Five impenetrable particles of unequal masses

Point particles of masses 6, 1, 2, 4 and 6 keep that order in a hard box of length 1. H = −Σ(1/mᵢ)∂ᵢ², and ψ vanishes at every contact, so this is a billiard in a 5-simplex. Bound its ground energy E, in units of π².

Bounds are rounded outwards (lower ones down, upper ones up). Percentages come from the printed bounds.

Equal masses m are free fermions with E = 55/m, and adding mass lowers E, so 55/6 ≤ E ≤ 55.

Let s₀, …, s₅ be the gaps. Their product φ is positive, and its local energy Hφ/φ, whose minimum is a lower bound (Barta), is 1/(3s₀s₁) + 2/(s₁s₂) + 1/(s₂s₃) + 1/(2s₃s₄) + 1/(3s₄s₅). Apply AM–GM with the weights (4, 8, 5, 4, 5)/26. The resulting monomial is least at s = (4, 12, 13, 9, 9, 5)/52, so π²E ≥ 8×26³/(4⁴·5⁵·8⁸·9¹⁸·10⁵·12¹²·13¹³·16⁴·24⁴·30⁵)^(1/26), or E ≥ 11.45.

Dropping the kinetic energy of every (k + 1)-th particle turns it into a wall that may stand anywhere. A block between walls costs e/length², and by Hölder the blocks together cost at least (Σ∛e)³. Unequal blocks are triangles and tetrahedra, certified by finite elements. Their e and all cube roots are rounded down.

k | frozen particles | blocks' masses and e | cost
1 | 1, 3, 5 | (1) 1; (4) 1/4 | (1 + 0.629)³ ≥ 4.322
1 | 2, 4 | (6) 1/6; (2) 1/2; (6) 1/6 | (0.550 + 0.793 + 0.550)³ ≥ 6.783
2 | 1, 4 | (1, 2) 3.643; (6) 1/6 | (1.538 + 0.550)³ ≥ 9.103
2 | 2, 5 | (6) 1/6; (2, 4) 1.821 | (0.550 + 1.221)³ ≥ 5.554
2 | 3 | (6, 1) 2.475; (4, 6) 1.031 | (1.352 + 1.010)³ ≥ 13.17
3 | 1, 5 | (1, 2, 4) 7.518 | (1.958)³ ≥ 7.506
3 | 2 | (6) 1/6; (2, 4, 6) 4.058 | (0.550 + 1.595)³ ≥ 9.869
3 | 3 | (6, 1) 2.475; (4, 6) 1.031 | (1.352 + 1.010)³ ≥ 13.17
3 | 4 | (6, 1, 2) 6.729; (6) 1/6 | (1.887 + 0.550)³ ≥ 14.47

Each particle moves in k of its k + 1 rows, so E ≥ 4.322 + 6.783 ≥ 11.10, E ≥ (9.103 + 5.554 + 13.17)/2 ≥ 13.91 and E ≥ (7.506 + 9.869 + 13.17 + 14.47)/3 ≥ 15.00. From above, try Πsᵃ, with a power a for each gap.

gap | adjacent Σ1/m | a | Σ(1/m)/(2a − 1) | mean s
s₀ | 1/6 | 1 | 1/6 | 3/23 = 0.130
s₁ | 1/6 + 1 = 7/6 | 7/4 | 7/15 | 4.5/23 = 0.196
s₂ | 1 + 1/2 = 3/2 | 2 | 1/2 | 5/23 = 0.217
s₃ | 1/2 + 1/4 = 3/4 | 3/2 | 3/8 | 4/23 = 0.174
s₄ | 1/4 + 1/6 = 5/12 | 5/4 | 5/18 | 3.5/23 = 0.152
s₅ | 1/6 | 1 | 1/6 | 3/23 = 0.130

With Σ(2a + 1) = 23 and the fourth column's sum, Dirichlet's integral gives π²E ≤ 22×21×(703/360)/4. A polynomial factor improves on it:

degree | terms | E ≤ | excess over 15.00 | time
0 | 1 | 22.86 | 52% | 3 ms
1 | 6 | 22.22 | 48% | 3 ms
2 | 21 | 20.82 | 39% | 3 ms
3 | 56 | 20.20 | 35% | 6 ms

So 15.00 ≤ E ≤ 20.20, where the lower bound is that of k = 3. The last trial state has the mean gaps (0.114, 0.210, 0.231, 0.183, 0.149, 0.113).